Bottom of the lowest band, from local energies, in a square lattice with plane group p4mm

A particle in the infinite continuum has H = −∇² + V, where

V = −0.4 C₁ − 0.6 C₂ − 0.2 C₃
C₁ = cos x + cos y
C₂ = cos x cos y
C₃ = cos 2x + cos 2y

Lengths are in units of a/2π and energies of (2πħ/a)²/2m, for a square of side a. Reciprocal vectors G = (h, j) have integer entries, and |G|² = h² + j². Bound the least energy E₀, which is measured from V's mean.

Bounds are rounded outwards (lower ones down, upper ones up). Percentages come from the printed numbers.

Term by term, V ≥ v = −(0.4×2 + 0.6×1 + 0.2×2) = −1.8. To improve on E₀ ≥ −1.8, write H = (∇ + ∇S)†·(∇ + ∇S) + ε, with S real and periodic. Here ε = V + ∇²S − |∇S|² is the local energy of exp(−S). The first term is nonnegative and annihilates exp(−S), so min ε ≤ E₀ ≤ max ε (Barta).

Build S from C₁, C₂ and C₃. Each symmetrized wave C below has −∇²C = tC, so its coefficient in ∇Cᵢ·∇Cⱼ is that in CᵢCⱼ times (tᵢ + tⱼ − t)/2.

wave | t | size at most
C₁ | 1 | 2
C₂ | 2 | 1
C₃ | 4 | 2
C₄ = cos 2x cos y + cos x cos 2y | 5 | 2
C₅ = cos 2x cos 2y | 8 | 1
C₆ = cos 3x + cos 3y | 9 | 2
C₇ = cos 3x cos y + cos x cos 3y | 10 | 2
C₈ = cos 4x + cos 4y | 16 | 2

C₁² = 1 + 2 C₂ + (1/2) C₃, so |∇C₁|² = 1 − (1/2) C₃
C₁C₂ = (1/2) C₁ + (1/2) C₄, so ∇C₁·∇C₂ = (1/2) C₁ − (1/2) C₄
C₁C₃ = (1/2) C₁ + C₄ + (1/2) C₆, so ∇C₁·∇C₃ = C₁ − C₆
C₂² = 1/4 + (1/4) C₃ + (1/4) C₅, so |∇C₂|² = 1/2 − (1/2) C₅
C₂C₃ = C₂ + (1/2) C₇, so ∇C₂·∇C₃ = 2 C₂ − C₇
C₃² = 1 + 2 C₅ + (1/2) C₈, so |∇C₃|² = 4 − 2 C₈

For S = s₁C₁ + s₂C₂ + s₃C₃, ε has mean −s₁² − 0.5 s₂² − 4 s₃², and its terms include C₁ times −0.4 − s₁ − s₁s₂ − 2 s₁s₃, C₂ times −0.6 − 2 s₂ − 4 s₂s₃ and C₃ times −0.2 − 4 s₃ + 0.5 s₁².

The coefficients −0.4, −0.3 and −0.05 would make ∇²S cancel V. Tuned for a term-by-term estimate, S = −0.5 C₁ − 0.17 C₂ − 0.018 C₃ gives
ε = −0.265746 − 0.003 C₁ − 0.27224 C₂ − 0.003 C₃ + 0.085 C₄ + 0.01445 C₅ + 0.018 C₆ + 0.00612 C₇ + 0.000648 C₈.
The waves add up to at most 0.5183 in size, so E₀ ≥ −0.785.

Tuned for the true minimum, S = −0.44 C₁ − 0.23 C₂ − 0.021 C₃ gives
ε = −0.221814 − 0.07968 C₁ − 0.15932 C₂ − 0.0192 C₃ + 0.1012 C₄ + 0.02645 C₅ + 0.01848 C₆ + 0.00966 C₇ + 0.000882 C₈.
At (π, π), ε ≈ −0.452, and subdivision proves −0.454 ≤ ε ≤ −0.05 everywhere.

Since min ε is concave in S, it can be maximized numerically, and then proved by subdivision. The listed waves join S in order of their terms' sizes in the last ε above. The shortfall is measured from the upper end of −0.33737303 ≤ E₀ ≤ −0.33737301, which Ritz's method and a Schur complement give in 514 fully symmetric functions (the ground state is positive, so it has that symmetry).

waves in S | rounded coefficients of C₁, C₂, C₃ | E₀ ≥ | relative shortfall | time
C₁, C₂ and C₃ | −0.44, −0.23, −0.021 | −0.453 | 34% | 10 ms
+ C₄, C₆ | −0.52, −0.28, −0.010 | −0.354 | 4.9% | 44 ms
+ C₅, C₇, C₈ | −0.53, −0.28, −0.013 | −0.3429 | 1.6% | 64 ms
+ 8 more from the previous row's ε | −0.54, −0.27, −0.009 | −0.33757 | 0.058% | 0.2 s
+ 16 more from the previous row's ε | −0.55, −0.27, −0.009 | −0.3373751 | 0.00062% | 1.7 s

Add one wave to C₁, C₂ and C₃ and optimize again. C₄ with a rounded coefficient of 0.023 gives E₀ ≥ −0.357 (removing 83% of the shortfall), C₅ with 0.010 gives −0.411 (36%), C₆ with 0.0072 gives −0.433 (17%), C₇ with 0.0066 gives −0.432 (18%) and C₈ with −0.0013 gives −0.438 (13%).

Second-order perturbation theory gives −0.4²×1/1 − 0.6²×(1/4)/2 − 0.2²×1/4 ≈ −0.2150, which is provably too high, by about 36% of |E₀|.